The order of the levels of a one-electron model of In⁺

In the continuum in three dimensions, H = −½∇² + V(r) in atomic units, with V(r) = −(2 + 47/(1 + 3.6(e^(1.4r) − 1)))/r. The parameters are round model values. A level's label starts with its number of radial nodes plus ℓ + 1. In what order do the bound levels come, as 48 spin-½ particles fill them, and how short a proof does each step have?

Bounds are rounded outwards (lower ones down, upper ones up), and each staircase's heights away from the curve that it bounds, sometimes with an extra margin. Gaps between levels come from the printed numbers.

At a fixed energy ε, w = √r times the radial function obeys w″ = Qw in the variable ln r, with Q = (ℓ + ½)² + 2r²(V − ε). By Sturm's theorem its zeros count the sector's levels below ε, and raising Q can only remove zeros. So a staircase above Q can prove that one level is below ε, and a staircase below Q that the next is above. The table lists consecutive levels from a validated integration, leaving out the deepest, with the running number of states. It then gives the gap to the next level, between the middles of their intervals and relative to the lower one's binding energy, a separating ε, and the fewest steps found for the two staircases, with at most 60 each and round radii.

level | E between | states | gap | ε | steps
3s | −27.44 and −27.43 | 12 | 14% | – | none found
3p | −23.59 and −23.58 | 18 | 31% | −20 | 32 + 10
3d | −16.19 and −16.18 | 28 | 72% | −10 | 8 + 13
4s | −4.596 and −4.595 | 30 | 27% | – | none found
4p | −3.351 and −3.350 | 36 | 62% | −1.9 | 17 + 18
4d | −1.284 and −1.283 | 46 | 44% | −1 | 35 + 40
5s | −0.7233 and −0.7232 | 48 | 33% | – | none found
5p | −0.4811 and −0.4810 | 54 | 46% | −0.37 | 26 + 18
6s | −0.2584 and −0.2583 | 56 | 13% | – | none found
5d | −0.2244 and −0.2243 | 66 | – | – | –
In this model the 48 particles close the 5s shell, at least 0.242 below 5p.

Two of these pairs of staircases are written out below. On a step of height ±k², let a be k times its length in ln r. Then y = w′/w becomes k(y + k tanh a)/(k + y tanh a) for +k², and k(y − k tan a)/(k + y tan a) for −k². A finite first step starts w at y = k, and the last step adds a zero if it's entered with y < −k. A wall is an infinitely high step, which starts w at zero or ends the count. Each row gives the radius where a step ends, its height (proved in interval arithmetic), a, the new y and the zeros so far. The proof itself uses unrounded a and y.

For 3d < −10, Q = 6.25 − 4r + 20r² − 470r/(18e^(1.4r) − 13), and a staircase above Q must give at least one zero:
r | height | a | y | zeros
0.084 | 6.26 | – | 2.502 | 0
0.14 | 0.61 | 0.3990 | 1.264 | 0
0.205 | −1.31 | 0.4365 | 0.4816 | 0
0.38 | −2.5 | 0.9758 | −1.279 | 0
0.48 | −1.2 | 0.2559 | −2.254 | 0
0.63 | 1.96 | 0.3807 | −4.206 | 0
0.98 | 13.6 | 1.629 | 14.09 | 1
∞ | wall | – | – | 1

For 4s > −10, Q = 0.25 − 4r + 20r² − 470r/(18e^(1.4r) − 13), and a staircase below Q must give at most three zeros:
r | height | a | y | zeros
0.0014 | 0.11 | – | 0.3317 | 0
0.0035 | −0.09 | 0.2749 | 0.1883 | 0
0.0063 | −0.35 | 0.3477 | −0.02341 | 0
0.0096 | −0.65 | 0.3396 | −0.3114 | 0
0.0145 | −1.08 | 0.4286 | −0.9109 | 0
0.023 | −1.77 | 0.6138 | −3.571 | 0
0.063 | −4.37 | 2.106 | −0.01259 | 1
0.093 | −5.78 | 0.9363 | −3.303 | 1
0.51 | −8.96 | 5.094 | 1.108 | 3
0.65 | −6.68 | 0.6269 | −0.5829 | 3
0.81 | −3.54 | 0.4140 | −1.632 | 3
1.05 | 1.26 | 0.2913 | −2.234 | 3
∞ | 10.54 | – | k ≈ 3.247 | 3

For 4p < −1.9, Q = 2.25 − 4r + 3.8r² − 470r/(18e^(1.4r) − 13), and a staircase above Q must give at least three zeros:
r | height | a | y | zeros
0.016 | 2.26 | – | 1.503 | 0
0.0275 | 0.8 | 0.4844 | 1.085 | 0
0.038 | −0.12 | 0.1120 | 0.7736 | 0
0.049 | −0.88 | 0.2385 | 0.4544 | 0
0.061 | −1.6 | 0.2771 | 0.08591 | 0
0.074 | −2.32 | 0.2943 | −0.3694 | 0
0.093 | −3.01 | 0.3965 | −1.203 | 0
0.19 | −3.91 | 1.413 | 4.832 | 1
0.255 | −6.88 | 0.7718 | 0.8162 | 1
0.72 | −7.94 | 2.925 | 1.535 | 2
0.9 | −6.65 | 0.5754 | −0.09964 | 2
1.05 | −5.31 | 0.3552 | −0.9700 | 2
1.25 | −3.29 | 0.3162 | −1.895 | 2
1.5 | −0.46 | 0.1237 | −3.033 | 2
1.9 | 4.72 | 0.5136 | −5.898 | 2
3.2 | 27.41 | 2.729 | 6.043 | 3
∞ | wall | – | – | 3

For 4d > −1.9, Q = 6.25 − 4r + 3.8r² − 470r/(18e^(1.4r) − 13), and a staircase below Q must give at most one zero:
r | height | a | y | zeros
0.058 | 1.85 | – | 1.360 | 0
0.079 | 0.73 | 0.2640 | 1.120 | 0
0.098 | −0.13 | 0.07771 | 0.8795 | 0
0.115 | −0.8 | 0.1431 | 0.6575 | 0
0.135 | −1.48 | 0.1951 | 0.3769 | 0
0.155 | −2.07 | 0.1988 | 0.08274 | 0
0.18 | −2.68 | 0.2448 | −0.3221 | 0
0.215 | −3.36 | 0.3257 | −1.001 | 0
0.26 | −4.01 | 0.3806 | −2.252 | 0
0.64 | −4.96 | 2.006 | 0.7992 | 1
0.75 | −4.43 | 0.3338 | 0.06117 | 1
0.85 | −3.79 | 0.2437 | −0.4195 | 1
0.97 | −3.06 | 0.2310 | −0.8807 | 1
1.1 | −2.06 | 0.1805 | −1.287 | 1
1.25 | −0.84 | 0.1172 | −1.671 | 1
1.45 | 0.7 | 0.1242 | −2.080 | 1
1.85 | 2.94 | 0.4177 | −2.695 | 1
∞ | 8.02 | – | k ≈ 2.832 | 1